Low levels of the Cornell potential for strangeonium, bounded by tangent power laws

In the continuum in three dimensions, H = −2∇² + V(r), in GeV and GeV⁻¹, for two quarks of mass 0.5, with V(r) = −0.6/r + 0.15r. A level (n,ℓ) has n radial nodes and angular momentum ℓ. Bound (0,0), (0,1), (0,2), (1,1), (0,3), (2,0), (0,4), (1,3) and (3,0), with errors relative to each level's kinetic energy.

Bounds are rounded outwards (lower ones down, upper ones up). Errors and gaps come from the printed numbers.

Here V′ = 0.6/r² + 0.15 is positive, and V″ = −1.2/r³. If V is a convex function of h(r), each tangent c + a h lies below V and bounds every level from below, by min–max. Concavity gives upper bounds. Any contact radius t is valid. The tables round the best t, and give the tangent's a and c, the level in the potential a h, and the bound that results. Errors are measured from the middle of the node count's intervals, in the last table.

For h = −1/r, rV″ + 2V′ = 0.3 is positive, so V is convex in h. Then a = 0.6 + 0.15t² and c = 0.3t. The Coulomb levels give E ≥ c − 0.125a²/N², with N = n + ℓ + 1. This is best where t³V′ = 0.6t + 0.15t³ equals 4N².
level | N | t | a | c | level of a h | lower | error
(0,0) | 1 | 2.5 | 1.5375 | 0.7500 | −0.2955 | 0.454 | 40%
(0,1) | 2 | 4.5 | 3.6375 | 1.3500 | −0.4135 | 0.936 | 28%
(0,2) | 3 | 6 | 6.000 | 1.8000 | −0.5000 | 1.300 | 21%
(1,1) | 3 | 6 | 6.000 | 1.8000 | −0.5000 | 1.300 | 54%
(0,3) | 4 | 7.4 | 8.814 | 2.2200 | −0.6069 | 1.613 | 16%
(2,0) | 3 | 6 | 6.000 | 1.8000 | −0.5000 | 1.300 | 78%
(0,4) | 5 | 8.6 | 11.694 | 2.5800 | −0.6837 | 1.896 | 13%
(1,3) | 5 | 8.6 | 11.694 | 2.5800 | −0.6837 | 1.896 | 37%
(3,0) | 4 | 7.4 | 8.814 | 2.2200 | −0.6069 | 1.613 | 83%

For h = r², rV″ − V′ = −1.8/r² − 0.15 is negative, so V is concave in h. Then a = 0.3/t³ + 0.075/t and c = 0.075t − 0.9/t. The oscillator gives E ≤ c + M√(2a), with M = 4n + 2ℓ + 3. This is best where t³V′ = 0.6t + 0.15t³ equals M².
level | M | t | a | c | level of a h | upper | error
(0,0) | 3 | 3.6 | 0.02726 | 0.0200 | 0.7005 | 0.721 | 32%
(0,1) | 5 | 5.3 | 0.016166 | 0.2277 | 0.8991 | 1.127 | 15%
(0,2) | 7 | 6.7 | 0.0121915 | 0.3682 | 1.0931 | 1.462 | 9.4%
(1,1) | 9 | 8 | 0.0099609 | 0.4875 | 1.2703 | 1.758 | 21%
(0,3) | 9 | 8 | 0.0099609 | 0.4875 | 1.2703 | 1.758 | 6.9%
(2,0) | 11 | 9.2 | 0.0085374 | 0.5922 | 1.4374 | 2.030 | 27%
(0,4) | 11 | 9.2 | 0.0085374 | 0.5922 | 1.4374 | 2.030 | 5.5%
(1,3) | 13 | 10.3 | 0.0075561 | 0.6851 | 1.5981 | 2.284 | 13%
(3,0) | 15 | 11.3 | 0.0068451 | 0.7679 | 1.7551 | 2.523 | 25%

For h = r, V″ = −1.2/r³ is negative, so V is concave in h. Then a = 0.6/t² + 0.15 and c = −1.2/t. By scaling, E ≤ c + 2ε(0.5a)^(2/3), where ε is a node-count bound for −∇² + r.
level | ε | t | a | c | level of a h | upper | error
(0,0) | 2.3382 | 3.3 | 0.205096 | −0.3636 | 1.0245 | 0.661 | 16%
(0,1) | 3.3613 | 5.1 | 0.17307 | −0.2353 | 1.3152 | 1.080 | 4.1%
(0,2) | 4.2482 | 6.5 | 0.1642012 | −0.18462 | 1.60497 | 1.4204 | 1.7%
(1,1) | 4.8845 | 7.5 | 0.16067 | −0.1600 | 1.8188 | 1.659 | 4.5%
(0,3) | 5.051 | 7.8 | 0.159862 | −0.15385 | 1.87449 | 1.7207 | 0.92%
(2,0) | 5.5206 | 8.6 | 0.15811 | −0.1395 | 2.0338 | 1.895 | 7.7%
(0,4) | 5.7945 | 9 | 0.1574074 | −0.13333 | 2.12835 | 1.9951 | 0.57%
(1,3) | 6.3322 | 9.9 | 0.156122 | −0.1212 | 2.3132 | 2.192 | 1.5%
(3,0) | 6.7868 | 10.6 | 0.15534 | −0.1132 | 2.4709 | 2.358 | 5.8%

A validated node count gives the true levels. They are shown with the gap between the best bounds above, the uncertified kinetic energy and mean radius, and the local power 1 + rV″/V′ there:
level | E between | envelope gap | ⟨T⟩ | ⟨r⟩ | power
(0,0) | 0.6020 and 0.6021 | 56% | 0.367 | 3.23 | 0.45
(0,1) | 1.0618 and 1.0619 | 32% | 0.446 | 5.03 | 0.73
(0,2) | 1.41117 and 1.41118 | 22% | 0.538 | 6.50 | 0.83
(1,1) | 1.6312 and 1.6313 | 58% | 0.616 | 7.49 | 0.87
(0,3) | 1.71494 and 1.71495 | 17% | 0.627 | 7.81 | 0.88
(2,0) | 1.8412 and 1.8413 | 85% | 0.697 | 8.46 | 0.89
(0,4) | 1.99106 and 1.99107 | 14% | 0.711 | 9.01 | 0.91
(1,3) | 2.1804 and 2.1805 | 38% | 0.775 | 9.85 | 0.92
(3,0) | 2.3092 and 2.3093 | 89% | 0.841 | 10.5 | 0.93

Of the eight steps between these levels in order of energy, the envelopes prove (0,0) < (0,1), (0,1) < (0,2) and (2,0) < (0,4). Convexity in −1/r itself (Baumgartner–Grosse–Martin) puts (1,1) above (0,2), (2,0) above (1,1) and (1,3) above (0,4), in fact by 0.22, 0.21 and 0.19. Concavity in r² puts (1,1) below (0,3), in fact by 0.084.